Saturation field of competing exchange on the J₁–J₂ body-centred cubic lattice, J = (−1, 1)

Spins 1/2 sit on the infinite J₁–J₂ body-centred cubic lattice. Its 3D cell has one site (A), and A(1,0,0) is A shifted by (1,0,0) cells. Each cell's seven bonds form two symmetry classes:
class 1, J₁ = −1: A–A(1,0,0), A–A(0,1,0), A–A(0,0,1), A–A(1,1,1) (first neighbours, making a connected net)
class 2, J₂ = 1: A–A(1,1,0), A–A(1,0,1), A–A(0,1,1) (second neighbours, making separate nets)
H = Σ J Sᵢ·Sⱼ − h Σ Sᶻᵢ counts each bond once, with ħ = 1. Bound h*, the least h at which the fully polarized state is a ground state.

Bounds are rounded outwards (lower ones down, upper ones up), and a tiny safety margin can shift even round values. Gaps and percentages come from the printed bounds.

Let p₁, p₂ average the singlet projector Π = 1/4 − S·S by class, and n average ν = 1/2 − Sᶻ. A cell's energy exceeds the polarized state's by 4p₁ − 3p₂ + hn. Since 0 ≤ Πᵢⱼ ≤ νᵢ + νⱼ, and the antiferromagnetic couplings sum to 6 at A, h* ≤ 6.

A magnon is one flipped spin in a Bloch wave.

Each of these optimized states lies below the polarized one for h under its entry, by interval arithmetic.
state | h* ≥
one magnon, with Bloch phases (90°, 90°, 90°) per cell | 2.000
four unentangled spins, repeated by (1,1,2) (1,−1,0) (0,1,−1), with n = 0.07 | 1.869
one 16-site cluster, repeated by (2,2,0) (2,0,2) (0,2,2), with n = 0.02 | 1.988
one 16-site cluster joined by four 4-site gates, repeated by (2,2,0) (2,0,2) (0,2,2), with n = 0.05 | 1.998
A search for compact bound states of two, three or four magnons found none that beats one magnon.

Spread the coefficients of 4p₁ − 3p₂ + hn over a cluster to make an operator W, perhaps with added terms whose weights cancel over equivalent places. If W ≥ 0, then summing its symmetry copies shows that no state lies below the polarized one, so h* ≤ h. Here are six of 50 clusters tried with tuned weights, each the best trade-off of bound and simplicity in its size range, except IV, picked as a weaker contrast:
I, a class-2 square with one of its 34 neighbours: A, A(1,1,0), A(1,0,−1), A(0,−1,−1), A(0,0,−1)
II, a triangle with four of its 25 neighbours: A, A(1,0,0), A(0,0,−1), A(1,1,0), A(0,−1,−1), A(1,0,1), A(−1,0,−1)
III, a triangle with six of its 25 neighbours: A, A(1,0,0), A(0,0,−1), A(1,1,0), A(0,−1,−1), A(0,1,0), A(0,−1,0), A(1,1,1), A(−1,−1,−1)
IV, A with eight of its 14 neighbours: A, A(1,0,0), A(−1,0,0), A(0,1,0), A(0,−1,0), A(0,0,1), A(0,0,−1), A(1,1,1), A(−1,−1,−1)
V, A with eleven of its 14 neighbours: A, A(−1,0,0), A(1,0,0), A(0,−1,0), A(0,0,−1), A(1,1,1), A(0,1,0), A(0,0,1), A(−1,−1,−1), A(−1,−1,0), A(−1,0,−1), A(0,1,1)
VI, a class-2 square with ten of its 34 neighbours: A, A(1,1,0), A(1,0,−1), A(0,−1,−1), A(1,0,0), A(0,0,−1), A(0,1,0), A(0,−1,0), A(2,1,0), A(1,1,1), A(1,1,−1), A(1,−1,−1), A(−1,−1,−1), A(0,−1,−2)
The table has the best h at which a search by Newton's method certified each, to 0.001, with the number of free weights in brackets.
cluster | sites | equal weights | tuned weights | added pair terms | added three-site terms | gap relative to 2.000 | seconds
I | 5 | 5.001 | 3.334 (1) | none free | none free | 67% | 0.6
II | 7 | 7.227 | 2.948 (7) | 2.881 (17) | 2.840 (41) | 42% | 4
III | 9 | 4.160 | 2.739 (9) | 2.698 (25) | 2.667 (89) | 33% | 8
IV | 9 | 4.501 | 3.133 (1) | none free | none free | 57% | 5
V | 12 | 4.628 | 2.610 (14) | 2.550 (46) | not run | 28% | 14
VI | 14 | 4.624 | 2.506 (6) | 2.471 (18) | not run | 24% | 19

At h = 2.51, number the sites of VI from 1 to 14 and share out these weights evenly:
Π, class 1, total 4: 2.745 over 1–5, 1–6, 2–5, 2–6, 3–5, 3–6, 4–5, 4–6; 1.255 over 1–7, 1–8, 1–10, 1–13, 2–7, 2–9, 2–10, 2–11, 3–9, 3–11, 3–12, 3–14, 4–8, 4–12, 4–13, 4–14
Π, class 2, total −3: −0.486 over 1–2, 1–4, 2–3, 3–4; −0.659 over 5–6; −1.643 over 5–8, 5–9, 5–10, 5–12, 6–7, 6–11, 6–13, 6–14; −0.212 over 7–10, 8–13, 9–11, 12–14
ν, total 2.51: −0.545 over 1, 2, 3, 4; 1.73 over 5, 6; 1.325 over 7, 8, 9, 10, 11, 12, 13, 14
With 1 to 6 flipped spins, W's lowest levels are 0.00066, 0.00080, 0.00075, 0.00086, 0.034, 0.10, and no other sector of flipped spins goes below the least of them. Interval Cholesky factorization proves W ≥ 0.00065 outside the polarized state, where it vanishes, so h* ≤ 2.51. The table's 2.506 comes from a separate certificate at that h, with the weights tuned to seven decimals.

The best upper bound is the table's entry for VI with added pair terms, whose certificate isn't printed. So 2.000 ≤ h* ≤ 2.471. Cluster VI closes 88% of the distance from 6 to 2.000. No state tried beats the single magnon's 2.000, but the bounds leave room for one.